Umbrella motion of hypoxanthine

Let x measure the pyramidal distortion at the N beside C=O in hypoxanthine (SMILES O=c1[nH]cnc2nc[nH]c12), as mass-weighted distance from planarity along a relaxed path, in units of 1.1 √u Å. In cm⁻¹, on the whole line,

H = −13.9 d²/dx² + V, V = 1661x² + 64x⁴.

V was fitted to MP2/def2-TZVP energies for |x| ≤ 1.4 (rms error 3 cm⁻¹); the rounded numbers define H. Bound the lowest even and odd levels, E₀ and E₁, and their difference δ. All claims are about this model, not about experiment.

Bounds, including derived ones and any figure marked "at most", are rounded outwards (lower ones down, upper ones up). Widths, ratios and the percentage come from the printed numbers.

V has a single minimum, at x = 0, with harmonic quantum 303.9. A tangent to V as a function of x² is an oscillator that lies under it:

V ≈ −0.16 + 1667.4x² + 64(x² − 0.05)².

Dropping the last term gives E₀ ≥ 152.079, from −0.1600 + √(13.9·1667.4). That falls short of the best upper bound below by 0.18% of the zero-point energy, 152.3. The tangent at x² = 0.1 gives E₁ ≥ 456.954, from −0.6400 + 3√(13.9·1673.8).

Bazley and Fox keep part of what was dropped: R² ≥ RPR for any projector P. For that take

V = −8.7616 + 1708.36x² + 64(x² − 0.37)².

Its oscillator has states |n⟩ at −8.7616 + 154.098(2n + 1), and R = x² − 0.37 has ⟨n|R|n⟩ = 0.04510(2n + 1) − 0.37 and ⟨n + 2|R|n⟩ = 0.04510√((n + 1)(n + 2)). The rest of V is 64R². With P on the first N states of a given parity, only finitely many levels move. For N = 1, R|0⟩ = −0.3249|0⟩ + 0.06378|2⟩, so the even block is

[152.092, −1.326; −1.326, 761.989],

with lowest eigenvalue at least 152.089; the first unmoved even level is 1378. The smaller of the two bounds E₀, and is already above the tangent bound. Upper ends in the table are Ritz values in the same N + 1 states.

N | E₀ | E₁ | δ | width/final δ | time
1 | [152.08, 152.35] | [457.05, 457.84] | [304.7, 305.8] | 0.0036 | 9 ms
2 | [152.346256, 152.346273] | [457.830421, 457.830447] | [305.48414, 305.48420] | 2.0×10⁻⁷ | 10 ms
3 | [152.3462711, 152.3462722] | [457.8304395, 457.8304470] | [305.48416, 305.48418] | 6.5×10⁻⁸ | 7 ms
4 | [152.346272158, 152.346272159] | [457.830446895, 457.830446896] | [305.48417, 305.48418] | 3.3×10⁻⁸ | 10 ms

The two brackets separate at N = 1. At N = 2 the lower bound on E₀ is off by at most 1.7×10⁻⁵ and the upper one by at most 8.5×10⁻⁷. The last row also gives E₂ in [764.88648, 764.88652] and E₃ in [1073.4920, 1073.4922]. So the fundamental of hypoxanthine is 1.005 times the harmonic one, and the next spacing, in [307.056033, 307.056074], is provably larger than δ.

With the same V and other masses, and R chosen afresh for each:

change | kinetic coefficient | N | E₀ | δ | lower end/305.48417
D for H on the N beside C=O | 13.4 | 4 | [149.574, 149.575] | [299.91, 299.92] | 0.982
T for H on the N beside C=O | 13 | 4 | [147.319, 147.320] | [295.37, 295.38] | 0.967

Gaps and ratios use the printed bounds unless stated. Intermediate decimals and uncertified values are each rounded from full precision. The final bounds are the row N = 4, and the worked block is the row N = 1.